Free energy of a spin-1/2 Heisenberg cluster of seven sites

Quantum spins a, b, c, d, e, f, g of size 1/2 have H = ΣJ S·S′ = a·b + a·e + b·c + b·d + d·e + e·f − (b·e + c·d + f·g). With ħ and Boltzmann's constant 1, bound F = −T ln Z at T = 1/2.

Bounds are rounded outwards (lower ones down, upper ones up), and the gaps between them come from the printed numbers.

There are 2⁷ = 128 states. With X = S(S + 1) = 3/4, the means mₙ of Hⁿ over them are m₁ = 0, m₂ = ΣJ²XX′/3 = (6×(3/4)² + 3×(3/4)²)/3 = 27/16 and, with three triangles, abe, bcd and bde, m₃ = (2/3)ΣΠ(JX) − ΣJ³XX′/6 = (2/3)(−3×27/64) − (27/16)/6 = −9/8. Exact integer traces give the next ones as 1917/256, −1485/128, 205143/4096, −28539/256.

Adding angular momenta, b·(a + c + d) ≥ −5/4, e·(a + d + f) ≥ −5/4, −b·e ≥ −1/4, −c·d ≥ −1/4 and −f·g ≥ −1/4, so H ≥ −13/4. Likewise b·(a + c + d) ≤ 3/4, e·(a + d + f) ≤ 3/4, −b·e ≤ 3/4, −c·d ≤ 3/4 and −f·g ≤ 3/4, so H ≤ 15/4.

Z/128 is the mean over the spectrum of φ(x) = exp(−2x), whose derivatives alternate in sign. A Gauss, Radau or Lobatto rule replaces the spectrum by a few weighted nodes with the same first K moments. It fixes none, one or both of those two ends as nodes, and the others are the roots of an orthogonal polynomial. By Hermite's remainder it overestimates Z if it has a node at −13/4, and otherwise underestimates it.
K = 2: Radau gives (27/196) φ(−13/4) + (169/196) φ(27/52) ≈ 91.63 + 0.31, so F ≥ −4.687.
   Radau gives (25/28) φ(−9/20) + (3/28) φ(15/4) ≈ 2.196 + 6×10⁻⁵, so F ≤ −2.819.
K = 3: Lobatto gives (153/1540) φ(−13/4) + (896/1045) φ(3/16) + (23/532) φ(15/4) ≈ 66.08 + 0.59 + 2×10⁻⁵, so F ≥ −4.526.
   Gauss, from the roots of 48x² + 32x − 81, gives 0.3757 φ((−4 − √259)/12) + 0.6243 φ((−4 + √259)/12) ≈ 10.70 + 0.08, so F ≤ −3.614.
K = 4: Radau, from the roots of 2576x² − 1160x − 2853, gives 0.05312 φ(−13/4) + 0.4923 φ(−0.8511) + 0.4546 φ(1.301) ≈ 35.33 + 2.70 + 0.03, so F ≥ −4.246.
   Radau, from the roots of 1904x² + 2376x − 2715, gives 0.28541 φ(−1.9713) + 0.6995 φ(0.7234) + (83/5495) φ(15/4) ≈ 14.71 + 0.16 + 8×10⁻⁶, so F ≤ −3.775.
K = 5: Lobatto, from the roots of 77392x² + 4536x − 93099, gives 0.044297 φ(−13/4) + 0.4068 φ(−1.126) + 0.5429 φ(1.068) + 0.005993 φ(15/4) ≈ 29.46 + 3.87 + 0.06 + 3×10⁻⁶, so F ≥ −4.181.
   Gauss, from the roots of 2656x³ + 3216x² − 9642x − 2439, gives 0.1436 φ(−2.511) + 0.5386 φ(−0.2378) + 0.3178 φ(1.538) ≈ 21.79 + 0.87 + 0.01, so F ≤ −3.986.
K = 6: Radau, from the roots of x³ − 0.3882x² − 2.910x + 0.8527, gives 0.03298 φ(−13/4) + 0.2405 φ(−1.666) + 0.5249 φ(0.2902) + 0.2016 φ(1.764) ≈ 21.94 + 6.73 + 0.29 + 0.01, so F ≥ −4.110.
   Radau, from the roots of x³ + 1.895108x² − 2.776378x − 1.894022, gives 0.112000 φ(−2.66938) + 0.47167 φ(−0.5399) + 0.41366 φ(1.314) + 0.0026681 φ(15/4) ≈ 23.32 + 1.39 + 0.03 + 1×10⁻⁶, so F ≤ −4.030.

Twenty traces took <0.01 s. Gaps are relative to −T ln 128 − F, which is 1.65 at the last row's midpoint, and some odd K are skipped.
K | F ≥ | F ≤ | gap
6 | −4.110 | −4.030 | 4.8%
7 | −4.097 | −4.071 | 1.6%
8 | −4.0844 | −4.0765 | 0.48%
9 | −4.0823 | −4.0799 | 0.15%
10 | −4.08073 | −4.08027 | 0.028%
12 | −4.080497 | −4.080476 | 0.0013%
14 | −4.08048848 | −4.08048773 | 4.5×10⁻⁵%
For the lower bound at K = 6, the bond-by-bond floor −21/4 gives −4.411, and the floor −3.13 from a certified diagonalization gives −4.097.

The susceptibility has χT = tr M²e^(−H/T)/Z, with M = ΣSᶻ. The same rules bound that trace, on the spectrum weighted by M², and it is divided by the opposite bound on Z. The mean of M² over all states is ΣX/3 = 7/4, that of M²H is (2/9)ΣJXX′ = 3/8, and higher powers of H give 145/64, −87/128, 8291/1024, −22317/2048. With K = 12:
T | F ≥ | F ≤ | χT ≥ | χT ≤
2 | −10.164 | −10.163 | 1.498 | 1.499
1 | −5.787 | −5.786 | 1.239 | 1.240
1/2 | −4.081 | −4.080 | 1.038 | 1.039
1/4 | −3.519 | −3.516 | 1.07 | 1.09
1/8 | −3.32 | −3.29 | 1.03 | 1.35